Ising model on the trillium lattice, with J₁, J₂, J₃, W and h

The infinite trillium lattice has sites (2,1,−1), (0,0,0), (−1,2,1), (1,−1,2), repeated with periods (4,0,0), (0,4,0) and (0,0,4), with metric R² = x² + y² + z². Each site has a spin σ = ±1, and H = Σ J σᵢσⱼ + Σ W σᵢσⱼσₖ − Σ h σᵢ, counting each pair once, with couplings labelled by symmetry class. W acts on every image of the equilateral triangle (−2,1,−1), (0,0,0), (−1,2,1) (1 per site).

class | R² | example | pairs per site
1 | 6 | (2,1,−1) to (0,0,0) | 3
2 | 14 | (0,0,0) to (3,2,1) | 6
3 | 16 | (0,0,0) to (4,0,0) | 3

Bound the ground-state energy per site, E₀, for (J₁, J₂, J₃, W, h) = (8, −1, −3, 2, 1), (20, 7, 9, −3, 102) and (10, −2, 1, −2, 17).

With spatial averages M = ⟨σ⟩, C = ⟨σᵢσⱼ⟩ and T = ⟨σᵢσⱼσₖ⟩, the energy per site is E = 3J₁C₁ + 6J₂C₂ + 3J₃C₃ + WT − hM. An inequality that holds in every state of a small cluster can be averaged over all the cluster's symmetry images. That makes it a linear constraint on these moments in any configuration, periodic or not. Below, a, b, c, … are the values on a cluster's sites, in order, and brackets give the classes of their pairs. Each step adds a constraint that the last optimum violates, and minimizes E again. The steps were picked from a wider search, with the final certificate known.

For (8, −1, −3, 2, 1), E = −M + 24C₁ − 6C₂ − 9C₃ + 2T. Term by term, E ≥ −42 at the moments (M, C₁, C₂, C₃, T) = (1, −1, 1, 1, −1).
On the pair a (2,1,−1), b (0,0,0) [in class 1], L₁ = ⟨(1−a)(1−b)⟩ = 1 − 2M + C₁ ≥ 0. It was −2 at the last optimum; now linear programming gives E ≥ −41 at (0, −1, 1, 1, −1).
On the equilateral triangle a (−2,1,−1), b (0,0,0), c (−1,2,1) [all pairs in class 1], ⟨(a+b+c)²⟩ = 3 + 6C₁ ≥ 1, as the sum is odd, so L₂ = 1 + 3C₁ ≥ 0. It was −2; now E ≥ −76/3 at (1/3, −1/3, 1, 1, −1).
On (0,0,0), (4,0,0), (3,2,1) [bc in class 1; ac in 2; ab in 3], (b+c−a)² ≥ 1 gives L₃ = 1 + C₁ − C₂ − C₃ ≥ 0. It was −4/3; now E ≥ −52/3 at (1/3, −1/3, −1/3, 1, −1).
On the tetrahedron a (0,0,0), b (3,2,1), c (1,3,2), d (2,1,3) [bc, bd, cd in 1; ab, ac, ad in 2], ⟨(a+b+c+d−1)²⟩ = 5 − 8M + 6C₁ + 6C₂ ≥ 1, so L₄ = 2 − 4M + 3C₁ + 3C₂ ≥ 0. It was −4/3; now E ≥ −17 at (0, −1/3, −1/3, 1, −1).
On (−2,1,−1), (0,0,0), (−1,2,1) [all pairs in class 1; abc in T], L₅ = ⟨(1+a)(1+b)(1+c)⟩ = 1 + 3M + 3C₁ + T ≥ 0. It was −1; now E ≥ −16 at (1/3, −1/3, 1/9, 5/9, −1).
The certificate is E + 16 = 3L₂ + 9L₃ + L₄ + L₅ + (1 + T), in which no term is negative. From above, a search of periodic cells suggests σ = −1 only where z ≡ 0 mod 3 (12-site cell). Per cell 24 of 36, 32 of 72 and 8 of 36 pairs are antiparallel, which matches the optimum, so E₀ = −16.
Relative to the ordering energy (a uniformly random configuration’s energy minus this one’s), 16, the gap went 163%, 156%, 58%, 8.3%, 6.3%, 0, and dropping one constraint reopens it to 13% (L₂), 58% (L₃), 8.3% (L₄) or 6.3% (L₅). For general couplings the multipliers are (3J₁ − 14J₂ + 10J₃ + h)/3 on L₂, −3J₃ on L₃, 2J₂ − J₃ on L₄, (8J₂ − 4J₃ − h)/3 on L₅ and (4J₃ + 3W + h − 8J₂)/3 on (1 + T). Varying J₂ alone, the proof holds for −11/8 ≤ J₂ ≤ −5/8. Above −5/8 the structure is beaten by σ = −1 only where x ≡ 1 mod 2 (4-site cell), with moments (0, −1/3, −1/3, 1, 0).

For (20, 7, 9, −3, 102), E = −102M + 60C₁ + 42C₂ + 27C₃ − 3T. With L₁ to L₅, E ≥ −86 at (1, 1, −1/3, −1, 1).
On (0,0,0), (4,0,0) [in class 3], L₆ = ⟨(1−a)(1−b)⟩ = 1 − 2M + C₃ ≥ 0. It was −2; now E ≥ −64 at (0, −1/3, −1/3, −1, 1).
On (2,1,−1), (0,0,0), (4,0,0) [ab, ac in 1; bc in 3], (a+b+c)² ≥ 1 gives L₇ = 1 + 2C₁ + C₃ ≥ 0. It was −2/3; now E ≥ −184/3 at (1/3, −1/3, 1/9, −1/3, 1).
On the sites of L₅, L₈ = ⟨(1−a)(1−b)(1−c)⟩ = 1 − 3M + 3C₁ − T ≥ 0. It was −2; now E ≥ −58 at (0, 0, −2/3, −1, 1).
On (1,3,−2), (0,0,0), (3,2,1) [all pairs in class 2], (a+b+c)² ≥ 1 gives L₉ = 1 + 3C₂ ≥ 0. It was −1; now E ≥ −398/7 at (1/7, −1/7, −1/3, −5/7, 1/7).
On the tetrahedron a (2,1,−1), b (0,0,0), c (4,0,0), d (2,1,3) [ab, ac in 1; bd, cd in 2; ad, bc in 3], ⟨(a+b+c+d−1)²⟩ = 5 − 8M + 4C₁ + 4C₂ + 4C₃ ≥ 1, so L₁₀ = 1 − 2M + C₁ + C₂ + C₃ ≥ 0. It was −10/21; now E ≥ −99/2 at (1/2, 0, 0, 0, −1/2).
On a (2,1,−1), b (0,0,0), c (4,0,0), d (3,−2,1), e (3,2,1), f (1,−1,2), g (2,1,3) [ab, ac, ae, bf, cd, ce, df, eg, fg in 1; ad, af, bd, be, bg, cf, cg, dg, ef in 2; ag, bc, de in 3], ⟨(a+b+c+d+e+f+g−2)²⟩ = 11 − 28M + 18C₁ + 18C₂ + 6C₃ ≥ 1, so L₁₁ = 5 − 14M + 9C₁ + 9C₂ + 3C₃ ≥ 0. It was −2; now E ≥ −386/9 at (1/3, −1/3, 11/27, −1/3, −1).
On the tetrahedron a (2,1,−1), b (0,0,0), c (4,0,0), d (3,2,1) [ab, ac, ad, cd in 1; bd in 2; bc in 3], ⟨(a+b+c+d−1)²⟩ = 5 − 8M + 8C₁ + 2C₂ + 2C₃ ≥ 1, so L₁₂ = 2 − 4M + 4C₁ + C₂ + C₃ ≥ 0. It was −16/27; now E ≥ −165/4 at (1/4, −1/6, 1/6, −1/2, −1/4).
The certificate is E + 165/4 = (39/4)L₆ + 3L₈ + (15/8)L₁₀ + (33/8)L₁₁ + 3L₁₂. Take σ = −1 only at (2,1,−5), (1,3,−2), (0,0,0), (0,12,0), (−5,−2,1), (3,2,1), (1,−9,2), (1,−1,2), (−2,1,3), with periods (4,0,4), (0,4,4), (8,8,−8) (24-site cell). Per cell 42 of 72, 60 of 144 and 54 of 72 pairs are antiparallel, which matches the optimum, so E₀ = −165/4.
Relative to the ordering energy, 165/4, the gap went 108%, 55%, 49%, 41%, 38%, 20%, 4.0%, 0, and dropping one constraint reopens it to 9.1% (L₆), 11% (L₈), 0.25% (L₁₀), 20% (L₁₁) or 4.0% (L₁₂). As C₂ = 1/6 − (1/2)L₆ + (7/12)L₁₀ + (1/12)L₁₁ − (1/3)L₁₂, any configuration within ε of E₀ has 1/6 − (1/9)ε ≤ C₂ ≤ 1/6 + (14/45)ε.

For (10, −2, 1, −2, 17), E = −17M + 30C₁ − 12C₂ + 3C₃ − 2T. With L₁ to L₁₂, E ≥ −80/3 at (1/3, −1/3, 1, −1/3, −1).
On (0,0,0), (3,2,1), (1,3,2) [bc in 1; ab, ac in 2], (b+c−a)² ≥ 1 gives L₁₃ = 1 + C₁ − 2C₂ ≥ 0. It was −4/3; now E ≥ −101/6 at (1/6, −1/3, 1/3, −1/3, −1/2).
On the sites of L₄, ⟨(b+c+d−a−1)²⟩ = 5 − 4M + 6C₁ − 6C₂ ≥ 1, so L₁₄ = 2 − 2M + 3C₁ − 3C₂ ≥ 0. It was −1/3; now E ≥ −108/7 at (1/7, −1/3, 5/21, −1/3, −3/7).
On a (1,−1,−2), b (1,3,−2), c (−2,1,−1), d (2,1,−1), e (0,0,0), f (−1,−2,1), g (3,−2,1), k (−1,2,1), l (1,−1,2), m (−2,1,3), add these lines, whose means follow the arrows:
  −(a + c + d + e + f + k + l) → −7M
  3(ad + ck + fl) + 2(bd + gl + km) + ae + ce + de + ef + ek + el → 21C₁
  −2(ag + bc + bk + dg + fm + lm) → −12C₂
  2(ab + cm + fg) → 6C₃
  ade + cek + efl → 3T
Over 2¹⁰ states the least sum is −13, so L₁₅ = 13 − 7M + 21C₁ − 12C₂ + 6C₃ + 3T ≥ 0. It was −8/7; now E ≥ −15 at (0, −1/3, 1/3, −1/3, 0).
The certificate is E + 15 = (5/4)L₂ + (7/2)L₈ + (3/4)L₁₃ + (3/2)L₁₄ + (1/2)L₁₅. Take σ = −1 only where 2x + y + z ≡ 0, 1, 3 mod 8 (8-site cell). Per cell 16 of 24, 16 of 48 and 16 of 24 pairs are antiparallel, which matches the optimum, so E₀ = −15.
Relative to the ordering energy, 15, the gap went 78%, 12%, 2.9%, 0, and dropping one constraint reopens it to 22% (L₈), 5.0% (L₁₄) or 2.9% (L₁₅). Dropping just L₂ or L₁₃ costs nothing. The simpler choice of σ = −1 only where x ≡ 0 mod 4 (4-site cell) has moments (1/2, 0, 0, 1, −1/2), so the certificate's nonzero terms are L₂ = 1, L₁₃ = 1, L₁₄ = 1 and L₁₅ = 14, and it lies (5/4)·1 + (3/4)·1 + (3/2)·1 + (1/2)·14 = 21/2 above the lower bound.

The searches whose results were kept took 1 s.